Electrons at fillings 2/9, 2/5 and 4/7 of a Landau level that is 90% n = 1 and 10% n = 0, with Yukawa repulsion

Spin-polarized electrons on the infinite plane are confined to a Landau level that is 90% n = 1 and 10% n = 0, with ν particles per flux quantum. Lengths are in magnetic lengths ℓ, and energies in e²/ℓ. The pair potential is v(r) = exp(−2r)/r, with transform v̂(k) = 2π/√(k² + 4). The level's form factor is F = 1 − (9/20)x, with x = k². We bound ε, the least interaction energy per particle less the uniform mean field, in this projected model.

Bounds are rounded outwards: lower ones and their terms down, and upper ones (the trial states' energies) up. Gaps and percentages come from the printed numbers.

The guiding centres Rⱼ have a structure factor s = ⟨|Σⱼ exp(ik·Rⱼ)|²⟩/N ≥ 0, averaged over angles and without the mean density's peak. Write x = k² and [f] = ∫s f exp(−x/2) dx. A particle has on average aₘ = 2ν − 2(−1)ᵐ + [Lₘ] ≥ 0 partners of relative angular momentum m, with Laguerre's Lₘ(x). The statistics make aₘ = 0 for even m. Pairs of holes can't be negative in number either, so aₘ ≥ 8 − 4/ν for odd m. With U = (1 − (9/20)x)² v̂/(4π), ε = ε₀ + [U]/2, where ε₀ = −½∫U exp(−x/2) dx = −0.146334, rounded down. Since s ≥ 0, any W ≤ U has [W] ≤ [U]. A certificate is a W whose moment the constraints bound from below. Interval arithmetic proves each inequality for all x > 0.

Those are the pair constraints. For three-fermion operators O, ⟨O†O + OO†⟩ ≥ 0 gives matrix conditions on the same unknowns. T2 is for a pair with odd m and a hole with angular momentum j about it, up to some m + j. Its diagonal is aₘ/4 + [ψ] ≥ 1, where ψ = 2(i!/(i + l)!) xˡ Lᵢ⁽ˡ⁾(x)² exp(−x/2), i = min(m, j) and l = |m − j|. T1 is for three particles, up to some total angular momentum, and starts with 3a₁ + a₃ ≥ 16 − 16/(3ν).

ν = 2/9.
W = 0.1016L₀ + 0.0281L₁ + 0.0689L₂ + 0.0082L₃ = 0.2068 − 0.1905x + 0.0935x²/2 − 0.0082x³/6 ≤ U

x | 0.5 | 1 | 1.9 | 4 | 7.7 | 10 | 15
U | 0.1416 | 0.0676 | 0.0043 | 0.1131 | 0.8882 | 1.637 | 3.793
W | 0.1231 | 0.0617 | 0.0042 | 0.1053 | 0.8878 | 1.610 | 3.256

So [W] = 0.2684 − 0.4136ν + 0.0281a₁ + 0.0082a₃, and ε ≥ −0.146334 + 0.088244 = −0.058090.

ν = 2/5. Use T2 for m = 1 and j = 2, with ψ = x(2 − x)² exp(−x/2). The optimum with pair constraints alone violates it, with a₁/4 + [ψ] = 0.890.
W = 0.0907L₀ + 0.021425L₁ + 0.0658L₂ + 0.0071L₃ + 0.0005ψ = 0.185025 − 0.174325x + 0.0871x²/2 − 0.0071x³/6 + 0.0005ψ ≤ U

x | 0.5 | 1 | 2.5 | 4 | 7.7 | 10 | 15
U | 0.1416 | 0.0676 | 0.0031 | 0.1131 | 0.8882 | 1.637 | 3.793
W | 0.1090 | 0.0534 | 0.0030 | 0.1099 | 0.8872 | 1.616 | 3.376

So [W] ≥ 0.12736 + 0.0005(a₁/4 + [ψ] − 1) + 0.0071(3a₁ + a₃ − 8/3), and ε ≥ −0.14634 + 0.06368 = −0.08266.

ν = 4/7.
W = 0.0939L₀ + 0.0231L₁ + 0.0668L₂ + 0.0077L₃ = 0.1915 − 0.1798x + 0.0899x²/2 − 0.0077x³/6 ≤ U

x | 0.5 | 1 | 2.4 | 4 | 7.4 | 10 | 15
U | 0.1416 | 0.0676 | 0.0013 | 0.1131 | 0.8040 | 1.637 | 3.793
W | 0.1127 | 0.0554 | 0.0012 | 0.1094 | 0.8024 | 1.605 | 3.277

So [W] ≥ 0.092276 + 0.0077(3a₁ + a₃ − 20/3), and ε ≥ −0.146334 + 0.046138 = −0.100196.

Upper bounds come from Hartree–Fock states. Uniform occupation gives νε₀, and each density wave adds its direct energy less its exchange. Laughlin's 1/p state has aₘ = 0 for m < p, so its energy is at most the largest that the constraints then allow. One crystal that converged poorly is left out.

State | ν = 2/9 | ν = 2/5 | ν = 4/7
uniform occupation | −0.03251 | −0.0585 | −0.08361
stripes | −0.04733 (period 4.6) | −0.0729 (period 4.3) | −0.09402 (period 4.3)
triangular Wigner crystal | −0.05215 | −0.0745 | −0.09471 (of holes)
triangular crystal of 2-particle bubbles | −0.03660 | −0.0717 | −0.09358 (of holes)
Laughlin fluid | −0.03347 (1/3 with quasiholes) | – | –
domains of Laughlin's 1/3 and 2/3 | – | −0.0643 | −0.08678
triangular crystal of 3-particle bubbles | – | – | −0.08913 (of holes)

Optimized lower bounds follow, first from the pair constraints up to a given m, and last with one group of them left out.

Constraints | ν = 2/9 | ν = 2/5 | ν = 4/7 | Time
s ≥ 0 alone | −0.14634 | −0.1464 | −0.14634 | –
m ≤ 1 | −0.14634 | −0.1464 | −0.14634 | 0.03 s
m ≤ 3 | −0.05801 | −0.0893 | −0.10583 | 0.04 s
m ≤ 5 | −0.05531 | −0.0860 | −0.10324 | 0.04 s
m ≤ 7 | −0.05521 | −0.0860 | −0.10324 | 0.05 s
m ≤ 11 | −0.05517 | −0.0850 | −0.10253 | 0.1 s
m ≤ 15 | −0.05515 | −0.0848 | −0.10242 | 0.1 s
m ≤ 19 | −0.05513 | −0.0848 | −0.10239 | 0.1 s
pairs and T1 to 15 | −0.05513 | −0.0814 | −0.09904 | 0.2 s
pairs and T2 to 4 | −0.05513 | −0.0846 | −0.10227 | 0.1 s
pairs and T2 to 10 | −0.05507 | −0.0801 | −0.09901 | 0.3 s
pairs and T1 to 15 and T2 to 16 | −0.05473 | −0.0799 | −0.09868 | 1.0 s
m ≤ 19 without the statistics' zeros | −0.05516 | −0.0890 | −0.10564 | –
m ≤ 19 without aₘ ≥ 0 | −0.06661 | −0.0849 | −0.10239 | –
m ≤ 19 without hole pairs | – | – | −0.10241 | –

With gaps relative to the best trial state's gain over uniform occupation:
At ν = 2/9, −0.05473 ≤ ε ≤ −0.05215 (13%); T1 and T2 close 13% of the gap that pairs leave.
At ν = 2/5, −0.0799 ≤ ε ≤ −0.0745 (34%); T1 and T2 close 48% of the gap that pairs leave.
At ν = 4/7, −0.09868 ≤ ε ≤ −0.09471 (36%); T1 and T2 close 48% of the gap that pairs leave.

The first amplitudes at the relaxations' optima are uncertified, and 0 means under 0.0005.

m | 1 | 3 | 5 | 7
pseudopotential Vₘ | 0.0374 | 0.0129 | 0.00127 | 0.000213
ν = 2/9: aₘ with pair constraints | 0 | 0 | 0 | 3.39
with T1 and T2 | 0 | 0 | 0.78 | 2.73
in the best trial state | 0.03 | 0.31 | 1.03 | 1.64
ν = 2/5: aₘ with pair constraints | 0.31 | 0.97 | 4.89 | 1.13
with T1 and T2 | 0.30 | 1.98 | 2.57 | 1.53
in the best trial state | 0.58 | 2.01 | 2.12 | 1.28
ν = 4/7: aₘ with pair constraints | 1.38 | 1.78 | 4.67 | 1.97
with T1 and T2 | 1.32 | 2.70 | 2.70 | 2.43
in the best trial state | 1.56 | 2.66 | 2.56 | 1.95